Bounds on the lowest ²A₁ and ⁴B₂ levels of LiH₅⁵⁺ (2 × 3 ladder, R = 1.5 bohr)

Three electrons move in the continuum around fixed nuclei: H(1), Li and H(2) are one row of a square grid of spacing R, and H(3), H(4) and H(5) lie beside them in that order, where R = 1.5. In atomic units Ĥ = h₁ + h₂ + h₃ + 1/r₁₂ + 1/r₁₃ + 1/r₂₃, with h = −∇²/2 − 1/r_H(1) − 3/r_Li − 1/r_H(2) − 1/r_H(3) − 1/r_H(4) − 1/r_H(5). Energies omit the nuclear repulsion, 4·1/1.5 + 3·3/1.5 + 2·1/2.121 + 2·3/2.121 + 2·1/3 + 2·1/3.354 ≈ 13.701. The point group is C2v, with H(1) at (0, −1.50, −0.56), Li at (0, 0, −0.56), H(3) at (0, −1.50, 0.94) and H(4) at (0, 0, 0.94) and the others placed by symmetry. In each of the sectors ²A₁ (totally symmetric) and ⁴B₂ (transforming like y), the levels are E₀ ≤ E₁ ≤ …, with each multiplet counted once. Enclose E₀.

Bounds are rounded outwards (lower ones and ρ down, upper ones up). Percentage gaps come from the printed numbers.

The simplest bound unites the centres. With the hydrogen-like g_A = −∇²/2 − 8/r_A, h = (1/8)g_H(1) + (3/8)g_Li + (1/8)g_H(2) + (1/8)g_H(3) + (1/8)g_H(4) + (1/8)g_H(5), so dropping the repulsion and filling each g's shells gives at least −72 for doublets (1s² 2s) and −48 for quartets (1s 2s 2p). The states of h below −1.5 are counted by the eigenvalues above 1 of its Birman–Schwinger kernel. Expanding that in 1710 Sturmians, with a bound on the rest, shows that eigenvalue number 29 is at most 0.989, so there are only 28: 12×a₁ + 7×b₂ + 6×b₁ + 3×a₂. Gaussian orbitals |i⟩ approximate those, and 2×b₁ + 4×a₁ + 2×b₂ + a₂ more allow for correlation. Bounds on their residuals prove h ≥ Σ eᵢ|i⟩⟨i| − 1.5(1 − P), where P projects on all 37. These are the main ones used below, with their radius about the centre of charge, their mean inverse distance from each kind of centre (which shows where they sit) and their e:

orbital | √⟨r²⟩ | ⟨1/r_H(1)⟩ | ⟨1/r_Li⟩ | ⟨1/r_H(3)⟩ | ⟨1/r_H(4)⟩ | e
1a₁ | 0.781 | 0.67 | 2.98 | 0.48 | 0.69 | −7.472
2a₁ | 1.29 | 0.55 | 0.89 | 0.69 | 1.27 | −4.558
1b₂ | 1.50 | 0.83 | 0.81 | 0.61 | 0.62 | −4.349
3a₁ | 1.75 | 0.84 | 0.81 | 0.50 | 0.62 | −3.718
1b₁ | 1.4 | 0.56 | 0.90 | 0.47 | 0.64 | −3.669
2b₂ | 1.9 | 0.59 | 0.61 | 0.78 | 0.63 | −3.251
4a₁ | 1.8 | 0.55 | 0.76 | 0.47 | 0.70 | −3.023
5a₁ | 2.0 | 0.47 | 0.72 | 0.73 | 0.64 | −2.876
1a₂ | 2.0 | 0.54 | 0.56 | 0.48 | 0.50 | −2.648

Without repulsion a configuration has its bare energy, the sum of its e. Bazley's projection restores part of the repulsion: by Cauchy–Schwarz, 1/r₁₂ is at least the operator that is (Q r₁₂ Q)⁻¹ on a set Q of orbital pairs and 0 elsewhere. One use of it is to split Ĥ into pairs, as half the sum of hᵢ + hⱼ + 2/rᵢⱼ. Each term is then above −10.737 (³A₁) as a triplet and −12.009 (¹A₁) as a singlet. That gives (3/4)(−10.737 − 12.009) ≥ −17.060 for doublets, which have on average 3/2 pairs of each kind, and (3/2)(−10.737) ≥ −16.106 for quartets, whose three pairs are all triplets. With the three projected repulsions kept together, a state with an electron outside P is only known to lie above the other two electrons' bound plus that electron's −1.5. That is a ceiling on the bounds, at −13.384 − 1.5 = −14.884 for doublets and −11.362 − 1.5 = −12.862 for quartets. With all pairs in Q, the sectors with the lowest bounds are:

sector | lowest configuration | bare | configurations | E₀ ≥
²A₁ | (1a₁)² 2a₁ | −7.472 − 7.472 − 4.558 = −19.502 | 4512 | −16.599
²B₂ | (1a₁)² 1b₂ | −7.472 − 7.472 − 4.349 = −19.293 | 4288 | −16.399
²B₁ | (1a₁)² 1b₁ | −7.472 − 7.472 − 3.669 = −18.613 | 4144 | −15.643
²A₂ | (1a₁)² 1a₂ | −7.472 − 7.472 − 2.648 = −17.592 | 3928 | −15.038
⁴B₂ | 1a₁ 2a₁ 1b₂ | −7.472 − 4.558 − 4.349 = −16.379 | 1982 | −14.536
⁴A₁ | 1a₁ 2a₁ 3a₁ | −7.472 − 4.558 − 3.718 = −15.748 | 1968 | −13.967
⁴B₁ | 1a₁ 2a₁ 1b₁ | −7.472 − 4.558 − 3.669 = −15.699 | 1928 | −13.772
⁴A₂ | 1a₁ 1b₂ 1b₁ | −7.472 − 4.349 − 3.669 = −15.490 | 1892 | −13.559

The next bare energies in ²A₁ are (1a₁)² 3a₁ at −18.662, (1a₁)² 4a₁ at −17.967 and (1a₁)² 5a₁ at −17.820. The next bare energies in ⁴B₂ are 1a₁ 1b₂ 3a₁ at −15.539, 1a₁ 2a₁ 2b₂ at −15.281 and 1a₁ 1b₂ 4a₁ at −14.844. With Q limited to pairs of the lowest orbitals (69 s in all), the ceiling and the first two levels' bounds are:

orbitals | ²A₁ ceiling | E₀ ≥ | E₁ ≥ | ⁴B₂ ceiling | E₀ ≥ | E₁ ≥
2 | −15.057 | −17.276 | −16.843 | −13.322 | −15.764 | −15.541
3 | −15.055 | −17.274 | −16.839 | −12.914 | −14.908 | −14.666
4 | −15.035 | −16.820 | −16.559 | −12.912 | −14.664 | −14.638
6 | −15.031 | −16.814 | −16.555 | −12.910 | −14.627 | −14.199
9 | −15.007 | −16.762 | −16.028 | −12.886 | −14.601 | −13.891
13 | −15.002 | −16.749 | −16.012 | −12.882 | −14.576 | −13.839
28 | −14.983 | −16.720 | −15.973 | −12.875 | −14.560 | −13.813
32 | −14.969 | −16.705 | −15.943 | −12.873 | −14.557 | −13.799
37 | −14.884 | −16.599 | −15.850 | −12.862 | −14.536 | −13.783

For a normalized ψ of K symmetrized correlated Gaussians, λ = ⟨Ĥ⟩ is an upper bound and r = (Ĥ − λ)ψ is the residual. If λ < ρ ≤ E₁, then (Ĥ − E₀)(Ĥ − ρ) ≥ 0, which gives Temple's E₀ ≥ λ − ‖r‖²/(ρ − λ). Even with half its kinetic energy, h is certified to stay above −14. So with T the electrons' kinetic energy and any s > 0, Ĥ + c ≥ (T + s)/2 for c = 42 + s/2. Dividing the product by Ĥ + c discounts the residual's short wavelengths, and gives the weighted bound E₀ ≥ λ − μ(ρ + c)/(ρ − λ) for a certified μ ≥ 2⟨r|(T + s)⁻¹|r⟩. Both norms are rounded up far enough to cover the rounding of λ.

²A₁ has ρ = −15.85, s = 10 and c = 47:

K | λ | ‖r‖² | μ | Temple's bound | weighted bound | seconds
2 | −16.102 | 37.8 | 0.428 | −166.2 | −69.008 | 0.3
4 | −16.254 | 26.7 | 0.196 | −82.4 | −31.367 | 0.7
8 | −16.328 | 14.9 | 0.0903 | −47.5 | −22.213 | 1.5
16 | −16.373 | 13.8 | 0.0508 | −42.8 | −19.399 | 4.2
32 | −16.394 | 8.69 | 0.0204 | −32.4 | −17.563 | 14
64 | −16.403 | 5.32 | 0.00652 | −26.03 | −16.771 | 48
128 | −16.406 | 3.21 | 0.00217 | −22.18 | −16.528 | 170

In the last row ρ − λ = 0.556, so the weighted bound subtracts 0.00217·31.15/0.556 ≤ 0.122.

⁴B₂ has ρ = −13.783, s = 10 and c = 47:

K | λ | ‖r‖² | μ | Temple's bound | weighted bound | seconds
2 | −14.124 | 26.2 | 0.398 | −91.0 | −52.894 | 0.2
4 | −14.268 | 19.6 | 0.210 | −54.7 | −28.651 | 0.5
8 | −14.387 | 14.6 | 0.117 | −38.6 | −20.822 | 1.2
16 | −14.446 | 11.7 | 0.0574 | −32.1 | −17.322 | 3.3
32 | −14.475 | 6.74 | 0.0244 | −24.22 | −15.647 | 12
64 | −14.485 | 4.34 | 0.00837 | −20.67 | −14.882 | 48
128 | −14.488 | 2.60 | 0.00264 | −18.18 | −14.613 | 170

In the last row ρ − λ = 0.705, so the weighted bound subtracts 0.00264·33.217/0.705 ≤ 0.125.

Here are the lower bounds together. In brackets is each one's gap to the best upper bound, relative to the ionization energy (the ion's ground energy, from a separate trial function, less this level's upper bound: −13.228 + 16.406 = 3.178 for ²A₁) and the mean electron repulsion (1.748 for ⁴B₂).

method | ²A₁ | ⁴B₂
united centres | −72 (1749%) | −48 (1917%)
bare | −19.502 (97%) | −16.379 (108%)
pairs | −17.060 (21%) | −16.106 (93%)
Bazley, 37 orbitals | −16.599 (6.1%) | −14.536 (2.7%)
Temple | −22.18 (182%) | −18.18 (211%)
weighted | −16.528 (3.8%) | −14.613 (7.2%)
E₀ ∈ | [−16.528, −16.406] | [−14.536, −14.488]

⁴B₂ − ²A₁ is in [1.870, 2.040], and the first row whose bound on ⁴B₂ proves that order is "bare". Adding at least 13.700 for the centres puts ²A₁ above −2.828, at least 4.894 above separated ground-state Li⁺ + H + H⁺ + H⁺ + H⁺ + H⁺ (at most −(3 − 5/16)² − 1/2 ≤ −7.722, by a screened 1s² trial function). Adding at least 13.700 for the centres puts ⁴B₂ above −0.836, at least 4.664 above separated ground-state Li²⁺ + H + H + H⁺ + H⁺ + H⁺ (−9/2 − 1/2 − 1/2 = −5.5). The lowest doublet is ²A₁, as the same methods give ²B₂ ≥ −16.399, ²B₁ ≥ −15.643 and ²A₂ ≥ −15.038. The lowest quartet is ⁴B₂, as the same methods give ⁴A₁ ≥ −13.967, ⁴B₁ ≥ −13.772 and ⁴A₂ ≥ −13.559. The last trial functions have these means, which are not bounds (Σ runs over the electrons or their pairs, and equivalent centres are averaged):

state | kinetic energy | r₁₂ | Σ1/rᵢⱼ | Σ1/r_H(1) | Σ1/r_Li | Σ1/r_H(3) | Σ1/r_H(4)
²A₁ | 8.590 | 1.54 | 2.797 | 1.852 | 6.049 | 1.697 | 2.547
⁴B₂ | 7.176 | 2.00 | 1.748 | 2.007 | 4.427 | 1.851 | 2.415